Sobolev-type inequalities for a linear-plus-quadratic potential in two dimensions

(a) A particle in two dimensions has H = −∇² + V with V = r² + r/4 (ħ²/2m = 1). E₀ is its lowest energy with angular momentum ℓ = 2. Bound E₀ from below by integrals over the classically allowed region.
(b) As in (a), with V = r² + r.
(c) As in (a), with V = r² + 2r.

Bounds are rounded outwards (lower ones down, upper ones up), and integrals are rounded up. Gaps and percentages come from the rounded numbers as printed.

(a) Writing ψ = r²e^(2iθ)f(r) makes f a radial function in 6 dimensions, with ∇²f = f″ + 5f′/r and weight r⁵.

On the line, a well −v binds with energy at most κ², where κ^(2p − 1) = Cₚ∫vᵖ, C₁ = 1/2, C₂ = 3/16 and C₃ = 5/36 (Keller's sharp form of Sobolev's inequality). In the variable ln r, H ≥ μ says that the well r²(μ − V) binds with κ ≤ 2. V increases, so for μ = V(R) it is enough that Cₚ∫r^(2p − 1)(μ − V)ᵖ dr over (0, R) is at most 2^(2p − 1).

With r = Rs, μ − V = a(1 − s²) + b(1 − s), where a = R² and b = R/4. Let Iₚ = ∫r^(2p − 1)(μ − V)ᵖ over (0, R).

I₁ = R²(a/4 + b/6) = R⁴/4 + R³/24. At R = 1.9, with each term rounded up, that is at most 3.259 + 0.286 = 3.545, within the allowed 4, so E₀ ≥ 1.9² + (1/4)·1.9 = 817/200 = 4.085.

I₂ = R⁴(a²/24 + 11ab/210 + b²/60) = R⁸/24 + 11R⁷/840 + R⁶/960. At R = 2.33, with each term rounded up, that is at most 36.2 + 4.89 + 0.17 = 41.26, within the allowed 128/3, so E₀ ≥ 2.33² + (1/4)·2.33 = 30057/5000 = 6.0114.

I₃ = R⁶(a³/120 + 71a²b/4620 + ab²/105 + b³/504) = R¹²/120 + 71R¹¹/18480 + R¹⁰/1680 + R⁹/32256. At R = 2.3, with each term rounded up, that is at most 182.7 + 36.7 + 2.5 + 0.1 = 222, within the allowed 1152/5, so E₀ ≥ 2.3² + (1/4)·2.3 = 1173/200 = 5.865.

Upper bound. The mean energy of any trial state is at least E₀. The state f = e^(−a²r²/2) has ⟨rⁿ⁺²⟩/⟨rⁿ⟩ = (n + 6)/(2a²) and ⟨r⟩ = 15√π/(16a), and kinetic energy 3a². So ⟨H⟩ = 3a² + 3/a² + 15√π/(64a), which has a minimum near a = 1.02, and a = 1 gives E₀ ≤ 3 + 3 + 15√π/64 = 6 + 15√π/64 < 6.4155.

So 6.0114 ≤ E₀ ≤ 6.4155, a gap of 6.3% of the height above the bottom of the well. Numerically (uncertified) E₀ ≈ 6.41183. On the same scale the lower bounds 4.0850, 6.0114 and 5.8650 miss it by 36%, 6.2% and 8.5%, and the upper by 0.057%.

(b) With r = Rs, μ − V = a(1 − s²) + b(1 − s), where a = R² and b = R.

I₁ = R²(a/4 + b/6) = R⁴/4 + R³/6. At R = 1.8, with each term rounded up, that is at most 2.625 + 0.972 = 3.597, within the allowed 4, so E₀ ≥ 1.8² + 1.8 = 126/25 = 5.04.

I₂ = R⁴(a²/24 + 11ab/210 + b²/60) = R⁸/24 + 11R⁷/210 + R⁶/60. At R = 2.23, with each term rounded up, that is at most 25.49 + 14.37 + 2.05 = 41.91, within the allowed 128/3, so E₀ ≥ 2.23² + 2.23 = 72029/10000 > 7.202.

I₃ = R⁶(a³/120 + 71a²b/4620 + ab²/105 + b³/504) = R¹²/120 + 71R¹¹/4620 + R¹⁰/105 + R⁹/504. At R = 2.2, with each term rounded up, that is at most 107.2 + 89.8 + 25.3 + 2.4 = 224.7, within the allowed 1152/5, so E₀ ≥ 2.2² + 2.2 = 176/25 = 7.04.

Upper bound. The state f = e^(−a²r²/2) has ⟨rⁿ⁺²⟩/⟨rⁿ⟩ = (n + 6)/(2a²) and ⟨r⟩ = 15√π/(16a), and kinetic energy 3a². So ⟨H⟩ = 3a² + 3/a² + 15√π/(16a), which has a minimum near a = 1.07, and a = 13/12 gives E₀ ≤ 169/48 + 432/169 + 45√π/52 < 7.611.

So 7.202 ≤ E₀ ≤ 7.611, a gap of 5.4% of the height above the bottom of the well. Numerically (uncertified) E₀ ≈ 7.6071. On the same scale the lower bounds 5.040, 7.202 and 7.040 miss it by 34%, 5.3% and 7.5%, and the upper by 0.051%.

(c) With r = Rs, μ − V = a(1 − s²) + b(1 − s), where a = R² and b = 2R.

I₁ = R²(a/4 + b/6) = R⁴/4 + R³/3. At R = 1.7, with each term rounded up, that is at most 2.089 + 1.638 = 3.727, within the allowed 4, so E₀ ≥ 1.7² + 2·1.7 = 629/100 = 6.29.

I₂ = R⁴(a²/24 + 11ab/210 + b²/60) = R⁸/24 + 11R⁷/105 + R⁶/15. At R = 2.11, with each term rounded up, that is at most 16.37 + 19.51 + 5.89 = 41.77, within the allowed 128/3, so E₀ ≥ 2.11² + 2·2.11 = 86721/10000 = 8.6721.

I₃ = R⁶(a³/120 + 71a²b/4620 + ab²/105 + b³/504) = R¹²/120 + 71R¹¹/2310 + 4R¹⁰/105 + R⁹/63. At R = 2.08, with each term rounded up, that is at most 54.7 + 97 + 57.8 + 11.6 = 221.1, within the allowed 1152/5, so E₀ ≥ 2.08² + 2·2.08 = 5304/625 = 8.4864.

Upper bound. The state f = e^(−a²r²/2) has ⟨rⁿ⁺²⟩/⟨rⁿ⟩ = (n + 6)/(2a²) and ⟨r⟩ = 15√π/(16a), and kinetic energy 3a². So ⟨H⟩ = 3a² + 3/a² + 15√π/(8a), which has a minimum near a = 1.13, and a = 9/8 gives E₀ ≤ 243/64 + 64/27 + 5√π/3 < 9.1214.

So 8.6721 ≤ E₀ ≤ 9.1214, a gap of 4.9% of the height above the bottom of the well. Numerically (uncertified) E₀ ≈ 9.11854. On the same scale the lower bounds 6.2900, 8.6721 and 8.4864 miss it by 31%, 4.9% and 6.9%, and the upper by 0.031%.